Seven impenetrable particles of unequal masses

Point particles of masses 1, 1, 6, 6, 1, 6 and 1 keep that order in a hard box of length 1. H = −Σ(1/mᵢ)∂ᵢ², and ψ vanishes at every contact, so this is a billiard in a 7-simplex. Bound its ground energy E, in units of π².

Bounds are rounded outwards (lower ones down, upper ones up). Percentages come from the printed bounds.

Equal masses m are free fermions with E = 140/m, and adding mass lowers E, so 70/3 ≤ E ≤ 140.

Let s₀, …, s₇ be the gaps. Their product φ is positive, and its local energy Hφ/φ, whose minimum is a lower bound (Barta), is 2/(s₀s₁) + 2/(s₁s₂) + 1/(3s₂s₃) + 1/(3s₃s₄) + 2/(s₄s₅) + 1/(3s₅s₆) + 2/(s₆s₇). Apply AM–GM with the weights (7, 6, 3, 2, 7, 1, 8)/34. The resulting monomial is least at s = (7, 13, 9, 5, 9, 8, 9, 8)/68, so π²E ≥ 8×34³/(5⁵·6⁷·7²¹·8²⁴·9²⁷·12²·13¹³·18³)^(1/34), or E ≥ 52.82.

Dropping the kinetic energy of every (k + 1)-th particle turns it into a wall that may stand anywhere. A block between walls costs e/length², and by Hölder the blocks together cost at least (Σ∛e)³. Unequal blocks are triangles and tetrahedra, certified by finite elements. Their e and all cube roots are rounded down.

k | frozen particles | blocks' masses and e | cost
1 | 1, 3, 5, 7 | (1) 1; (6) 1/6; (6) 1/6 | (1 + 0.550 + 0.550)³ ≥ 9.261
1 | 2, 4, 6 | (1) 1; (6) 1/6; (1) 1; (1) 1 | (1 + 0.550 + 1 + 1)³ ≥ 44.73
2 | 1, 4, 7 | (1, 6) 2.475; (1, 6) 2.475 | (1.352 + 1.352)³ ≥ 19.77
2 | 2, 5 | (1) 1; (6, 6) 5/6; (6, 1) 2.475 | (1 + 0.941 + 1.352)³ ≥ 35.70
2 | 3, 6 | (1, 1) 5; (6, 1) 2.475; (1) 1 | (1.709 + 1.352 + 1)³ ≥ 66.97
3 | 1, 5 | (1, 6, 6) 5.220; (6, 1) 2.475 | (1.734 + 1.352)³ ≥ 29.38
3 | 2, 6 | (1) 1; (6, 6, 1) 5.220; (1) 1 | (1 + 1.734 + 1)³ ≥ 52.06
3 | 3, 7 | (1, 1) 5; (6, 1, 6) 4.941 | (1.709 + 1.703)³ ≥ 39.72
3 | 4 | (1, 1, 6) 8.718; (1, 6, 1) 9.806 | (2.058 + 2.140)³ ≥ 73.98

Each particle moves in k of its k + 1 rows, so E ≥ 9.261 + 44.73 ≥ 53.99, E ≥ (19.77 + 35.70 + 66.97)/2 ≥ 61.22 and E ≥ (29.38 + 52.06 + 39.72 + 73.98)/3 ≥ 65.04. From above, try Πsᵃ, with a power a for each gap.

gap | adjacent Σ1/m | a | Σ(1/m)/(2a − 1) | mean s
s₀ | 1 | 3/2 | 1/2 | 4/31.5 = 0.127
s₁ | 1 + 1 = 2 | 7/4 | 4/5 | 4.5/31.5 = 0.143
s₂ | 1 + 1/6 = 7/6 | 3/2 | 7/12 | 4/31.5 = 0.127
s₃ | 1/6 + 1/6 = 1/3 | 1 | 1/3 | 3/31.5 = 0.095
s₄ | 1/6 + 1 = 7/6 | 3/2 | 7/12 | 4/31.5 = 0.127
s₅ | 1 + 1/6 = 7/6 | 3/2 | 7/12 | 4/31.5 = 0.127
s₆ | 1/6 + 1 = 7/6 | 3/2 | 7/12 | 4/31.5 = 0.127
s₇ | 1 | 3/2 | 1/2 | 4/31.5 = 0.127

With Σ(2a + 1) = 31.5 and the fourth column's sum, Dirichlet's integral gives π²E ≤ 30.5×29.5×(67/15)/4. A polynomial factor improves on it:

degree | terms | E ≤ | excess over 73.98 | time
0 | 1 | 101.8 | 38% | 7 ms
1 | 8 | 101.1 | 37% | 7 ms
2 | 36 | 91.55 | 24% | 9 ms
3 | 120 | 89.50 | 21% | 20 ms

So 73.98 ≤ E ≤ 89.50, where the lower bound is the cost of freezing particle 4, since each row is a bound by itself. The last trial state has the mean gaps (0.124, 0.155, 0.130, 0.088, 0.128, 0.128, 0.127, 0.120).